H₅⁴⁺ as a regular pentagon: a lower bound from the local energy, built term by term

An electron moves around these fixed nuclei, with positions (x, y, z) in bohr:
  1: charge 1 at (0.681, 0, 0)
  2: charge 1 at (0.21, 0.647, 0)
  3: charge 1 at (−0.551, 0.4, 0)
  4: charge 1 at (−0.551, −0.4, 0)
  5: charge 1 at (0.21, −0.647, 0)
E is the ground-state energy. In atomic units, without the constant repulsion between the nuclei, H = −∇²/2 + V, where V is the sum over the nuclei of −(charge)/(distance from the nucleus). Write Δ for ∇².
A variational calculation with many Gaussians gives E ≈ −4.7138 (computed). The task is to prove a lower bound without a basis set.

Terms that are alike share a coefficient, and are written as sums:
  Σ is over all the nuclei
  Σ_K is over the pairs (1, 2), (1, 5), (2, 3), (3, 4) and (4, 5), 0.80 apart
Inside a sum, a is the electron's distance from the first nucleus and b from the second. So |∇a| = 1 and Δa = 2/a, and c = ∇a·∇b is the cosine of the angle between the directions to the two nuclei. Also r² = x² + y² + z².

The local energy of φ = exp(−S) is
  W = Hφ/φ = V + ΔS/2 − |∇S|²/2.
For any state ψ, integration by parts gives ⟨ψ|H − W|ψ⟩ = ∫|∇ψ − ψ∇φ/φ|²/2 ≥ 0, so E ≥ inf W (Barta's inequality). Here S must be finite inside the region. It may have cusps, but no kink across a surface, which would add a delta function to W. W is concave in the coefficients of S, so optimizing them is a convex problem with one constraint for each configuration, and only a few constraints are active. Adding a multiple of f to S changes W at the rate Δf/2 − ∇S·∇f. It can raise the best bound by at most its coefficient times the sum of these rates, weighted by the active constraints' Lagrange multipliers. Limits are for ε → 0⁺. Where W diverges, the constraint is that its leading coefficient is not negative, and the rates are those of that coefficient. The rates use the printed coefficients. Multipliers and optimized values are only computed. The multipliers add up to 1, apart from those where W diverges, and negligible ones are left out. “Proved” means that W ≥ the bound was verified for all configurations by interval arithmetic on boxes, with 1/r as a coordinate far away, and with each pole bounded through its coefficient. Proved bounds are rounded down, and the gaps and their percentages come from the bounds and E as printed.

Start with S = α Σ(a), a product of orbitals on all the nuclei. W's poles at the nuclei must not be negative, so α ≥ 1. But far away all the ∇a are parallel, so |∇S|² tends to at least 25, and the best bound is only −25/2. S needs each cusp only near its own nucleus.

Each new term comes from a scan of simple ones, with additive constants sized from the variational calculation. Every candidate in turn is added, with all the coefficients roughly optimized, and one is picked by how close its bound comes to the computed E, with a penalty for a long formula. The other candidates shown are sampled afterwards, favouring those that gain, but leaving out any that beat it or nearly tie. Pairs of the candidates shown are tried too, though some may be skipped. A pair is kept only if it looks clearly better than those tried that include the term picked and have no tiny coefficient. The search also tries dropping a term that it added earlier, or changing any additive constant in it. These tries are reported only when they are adopted.

Round 1. About 70 candidates are tried for a term βf, including these:
  f = Σ(1/(0.2 + a²)), Δf = Σ(8a²/(0.2 + a²)³ − 6/(0.2 + a²)²).
  f = Σ_K(ln(0.5 + ab)), Δf = Σ_K(2a/(b(0.5 + ab)) + 2b/(a(0.5 + ab)) + 2c/(0.5 + ab) − a²/(0.5 + ab)² − b²/(0.5 + ab)² − 2abc/(0.5 + ab)²).
  f = ln(Σ(exp(−1.2a))), for which, with m for the sum, ∇m = Σ((−1.2 exp(−1.2a))∇a), Δm = Σ((1.44 − 2.4/a) exp(−1.2a)) and Δf = Δm/m − |∇m|²/m².
  f = Σ_K((a − b)⁴), Δf = Σ_K(8(a − b)³/a − 8(a − b)³/b + 24(1 − c)(a − b)²).
  f = 1/(0.5 + r²), Δf = 8r²/(0.5 + r²)³ − 6/(0.5 + r²)².
  f = Σ_K(1/(a + b)), Δf = Σ_K(−2/(a(a + b)²) − 2/(b(a + b)²) + 4(1 + c)/(a + b)³).
With all the coefficients optimized again:
  f | best β | bound
  Σ(1/(0.2 + a²)) | no gain (meaning under about 1% of what is left to gain)
  Σ_K(ln(0.5 + ab)) | 0.43 | −5.21
  ln(Σ(exp(−1.2a))) | −1.7 | −4.84
  Σ_K((a − b)⁴) | −0.19 | −5.79
  1/(0.5 + r²) | no gain
  Σ_K(1/(a + b)) | −0.35 | −7.89
Keep ln(Σ(exp(−1.2a))), so that S = α Σ(a) + β ln(Σ(exp(−1.2a))).
With β = −1.74 and α = 0.104, E ≥ −4.839 is proved, which leaves a gap of 0.13 to the computed E.
At the optimum, the active constraints are:
  (1) (0, 0, 0.48), 0.83 from nuclei 1, 2, 3, 4 and 5: multiplier 0.62
  (2) (0.29, 0.88, 0), 0.25 from nucleus 2: multiplier 0.38

Round 2. About 55 candidates are tried for a term γf, including these:
  f = Σ_K(ln(a + b)), Δf = Σ_K(2/(a(a + b)) + 2/(b(a + b)) − 2(1 + c)/(a + b)²).
  f = Σ_K(1/(a + b)).
  f = z²/√(0.2 + r²), Δf = −7z²/((0.2 + r²)√(0.2 + r²)) + 3r²z²/((0.2 + r²)²√(0.2 + r²)) + 2/√(0.2 + r²).
  f = Σ_K(ab/(a + b)), Δf = Σ_K(2a/(b(a + b)) + 2b/(a(a + b)) + 2c/(a + b) − 2a(2 + c)/(a + b)² − 2b(2 + c)/(a + b)² + 4ab(1 + c)/(a + b)³).
  f = 1/Σ(1/(0.3 + a)), for which, with m for the sum, ∇m = Σ((−1/(0.3 + a)²)∇a), Δm = Σ(2/(0.3 + a)³ − 2/(a(0.3 + a)²)) and Δf = 2|∇m|²/m³ − Δm/m².
With all the coefficients optimized again:
  f | rates at (1), (2) | weighted sum | best γ | bound
  Σ_K(ln(a + b)) | −0.76, −4.4 | −2.1 | −0.048 | −4.752
  Σ_K(1/(a + b)) | 2.1, 4.2 | 2.9 | 0.028 | −4.766
  z²/√(0.2 + r²) | −2.3, 0.97 | −1.1 | −0.019 | −4.825
  Σ_K(ab/(a + b)) | 0.14, −0.49 | −0.099 | no gain
  1/Σ(1/(0.3 + a)) | −0.051, 0.086 | 0.0011 | no gain
Keep Σ_K(ln(a + b)), so that S = α Σ(a) + β ln(Σ(exp(−1.2a))) + γ Σ_K(ln(a + b)).
With γ = −0.05, β = −1.8 and α = 0.1475, E ≥ −4.754 is proved, which leaves a gap of 0.040.
At the optimum, the active constraints are:
  (1) (0.34, 1.03, 0), 0.40 from nucleus 2: multiplier 0.56
  (2) (−0.4, 0, 0), 0.43 from nuclei 3 and 4: multiplier 0.3
  (3) (0, 0, 0), 0.68 from nuclei 1, 2, 3, 4 and 5: multiplier 0.14

Round 3. About 40 candidates are tried for a term δf, including these:
  f = z²/√(0.2 + r²).
  f = ln(Σ(1/(2 + a)⁴)), for which, with m for the sum, ∇m = Σ((−4/(2 + a)⁵)∇a), Δm = Σ(20/(2 + a)⁶ − 8/(a(2 + a)⁵)) and Δf = Δm/m − |∇m|²/m².
  f = Σ_K(1/(0.5 + ab)), Δf = Σ_K(−2a/(b(0.5 + ab)²) − 2b/(a(0.5 + ab)²) − 2c/(0.5 + ab)² + 2a²/(0.5 + ab)³ + 2b²/(0.5 + ab)³ + 4abc/(0.5 + ab)³).
  f = z²/(2 + r²)², Δf = 2/(2 + r²)² − 28z²/(2 + r²)³ + 24r²z²/(2 + r²)⁴.
One more from the sample is left out, because its weighted sum of rates is unreliable.
With all the coefficients optimized again:
  f | rates at (1), (2), (3) | weighted sum | best δ | bound
  z²/√(0.2 + r²) | 0.85, 1.7, 2.2 | 1.3 | 0.0092 | −4.745
  ln(Σ(1/(2 + a)⁴)) | 1.21, −1.36, −0.801 | 0.16 | 0.070 | −4.744
  Σ_K(1/(0.5 + ab)) | 6.9, −6.3, −5.7 | 1.2 | 0.0028 | −4.749
  z²/(2 + r²)² | 0.099, 0.21, 0.25 | 0.15 | 0.062 | −4.747
Keep ln(Σ(1/(2 + a)⁴)), so that S = α Σ(a) + β ln(Σ(exp(−1.2a))) + γ Σ_K(ln(a + b)) + δ ln(Σ(1/(2 + a)⁴)).
With δ = 0.07, γ = −0.046, β = −1.935 and α = 0.1326, E ≥ −4.745 is proved, which leaves a gap of 0.031.
At the optimum, the active constraints are:
  (1) (0.3, 1.1, 0), 0.46 from nucleus 2: multiplier 0.5
  (2) (0, 0, 0), 0.68 from nuclei 1, 2, 3, 4 and 5: multiplier 0.38
  (3) (0, 0, 0.7), 0.98 from nuclei 1, 2, 3, 4 and 5: multiplier 0.12
  (4) (0.21 + ε, 0.647, 0), on nucleus 2: εW → α − 0.548β + 2.5γ − 1.12δ − 1 (to three digits), multiplier 0.48

Round 4. About 35 candidates are tried for a term ηf, including these:
  f = Σ_K(1/(0.2 + ab)), Δf = Σ_K(−2a/(b(0.2 + ab)²) − 2b/(a(0.2 + ab)²) − 2c/(0.2 + ab)² + 2a²/(0.2 + ab)³ + 2b²/(0.2 + ab)³ + 4abc/(0.2 + ab)³).
  f = ln(Σ(a)), for which, with m for the sum, ∇m = Σ((1)∇a), Δm = Σ(2/a) and Δf = Δm/m − |∇m|²/m².
  f = Σ_K(ln(2 + (a − b)²)), Δf = Σ_K(4(a − b)/(a(2 + (a − b)²)) − 4(a − b)/(b(2 + (a − b)²)) + 4(1 − c)/(2 + (a − b)²) + 8(a − b)²(c − 1)/(2 + (a − b)²)²).
  f = 1/(2 + r²), Δf = 8r²/(2 + r²)³ − 6/(2 + r²)².
  f = Σ_K(1/(a² + b²)), Δf = Σ_K(−12/(a² + b²)² + 8a²/(a² + b²)³ + 8b²/(a² + b²)³ + 16abc/(a² + b²)³).
  f = √(0.2 + r²), Δf = 3/√(0.2 + r²) − r²/((0.2 + r²)√(0.2 + r²)).
  f = z²/√(2 + r²), Δf = −7z²/((2 + r²)√(2 + r²)) + 3r²z²/((2 + r²)²√(2 + r²)) + 2/√(2 + r²).
With all the coefficients optimized again:
  f | rates at (1), (2), (3), (4) | weighted sum | best η | bound
  Σ_K(1/(0.2 + ab)) | 16, −5.5, 10, −40 | −12 | −0.00061 | −4.738
  ln(Σ(a)) | −1.3, 2.2, −0.62, 0.24 | 0.23 | 0.012 | −4.741
  Σ_K(ln(2 + (a − b)²)) | −1.25, 3.45, 1.68, −1.21 | 0.31 | 0.050 | −4.735
  1/(2 + r²) | 0.39, −0.75, 0.073, 0 | −0.081 | −0.043 | −4.741
  Σ_K(1/(a² + b²)) | 8.5, −4.4, 8.2, 0 | 3.6 | 0.00030 | −4.743
  √(0.2 + r²) | −1.4, 3.4, −0.23, 0 | 0.56 | 0.016 | −4.741
  z²/√(2 + r²) | 0.55, 0.71, −1.3, 0 | 0.39 | 0.0062 | −4.742
Keep Σ_K(ln(2 + (a − b)²)), so that S = α Σ(a) + β ln(Σ(exp(−1.2a))) + γ Σ_K(ln(a + b)) + δ ln(Σ(1/(2 + a)⁴)) + η Σ_K(ln(2 + (a − b)²)).
With η = 0.05, δ = 0.087, γ = −0.042, β = −2.164 and α = 0.0767, E ≥ −4.735 is proved, which leaves a gap of 0.021.
At the optimum, the active constraints are:
  (1) (0, 0, 0.7), 0.98 from nuclei 1, 2, 3, 4 and 5: multiplier 0.36
  (2) (0.33, 1.03, 0), 0.40 from nucleus 2: multiplier 0.35
  (3) (0.13, 0.4, 0), 0.26 from nucleus 2: multiplier 0.29
  (4) (0.21 + ε, 0.647, 0), on nucleus 2: εW → α − 0.548β + 2.5γ − 1.12δ − 1.21η − 1 (to three digits), multiplier 0.15

Round 5. About 30 candidates are tried for a term ζf, including these:
  f = ln(Σ(a)).
  f = z²/(2 + r²)².
  f = Σ_K((a − b)⁴).
  f = 1/(2 + r²).
With all the coefficients optimized again:
  f | rates at (1), (2), (3), (4) | weighted sum | best ζ | bound
  ln(Σ(a)) | −0.615, −1.23, 2.16, 0.239 | 0.010 | no gain
  z²/(2 + r²)² | −0.47, 0.10, 0.21, 0 | −0.073 | −0.045 | −4.7318
  Σ_K((a − b)⁴) | 0.0000040, −1.1, 4.8, −4.1 | 0.39 | 0.012 | −4.7311
  1/(2 + r²) | 0.0718, 0.373, −0.521, 0 | 0.0053 | no gain
Some of their pairs, including the one that looked best, as ζf + κg:
  f | g | best ζ, κ | bound
  ln(Σ(a)) | Σ_K((a − b)⁴) | 0.014, 0.012 | −4.7308
  Σ_K((a − b)⁴) | 1/(2 + r²) | 0.013, 0.027 | −4.7311
  z²/(2 + r²)² | 1/(2 + r²) | −0.056, −0.043 | −4.7318
  ln(Σ(a)) | z²/(2 + r²)² | 0.18, −0.27 | −4.7269
Keep ln(Σ(a)) and z²/(2 + r²)², so that S = α Σ(a) + β ln(Σ(exp(−1.2a))) + γ Σ_K(ln(a + b)) + δ ln(Σ(1/(2 + a)⁴)) + η Σ_K(ln(2 + (a − b)²)) + ζ ln(Σ(a)) + κz²/(2 + r²)².
With κ = −0.27, ζ = 0.18, η = 0.04, δ = 0.247, γ = −0.0454, β = −2.531 and α = 0.0075, E ≥ −4.7273 is proved, which leaves a gap of 0.014.

In all, S = 0.0075 Σ(a) − 2.531 ln(Σ(exp(−1.2a))) − 0.0454 Σ_K(ln(a + b)) + 0.247 ln(Σ(1/(2 + a)⁴)) + 0.04 Σ_K(ln(2 + (a − b)²)) + 0.18 ln(Σ(a)) − 0.27z²/(2 + r²)²
gives E ≥ −4.7273. The gap is 0.29% of the binding energy, −E.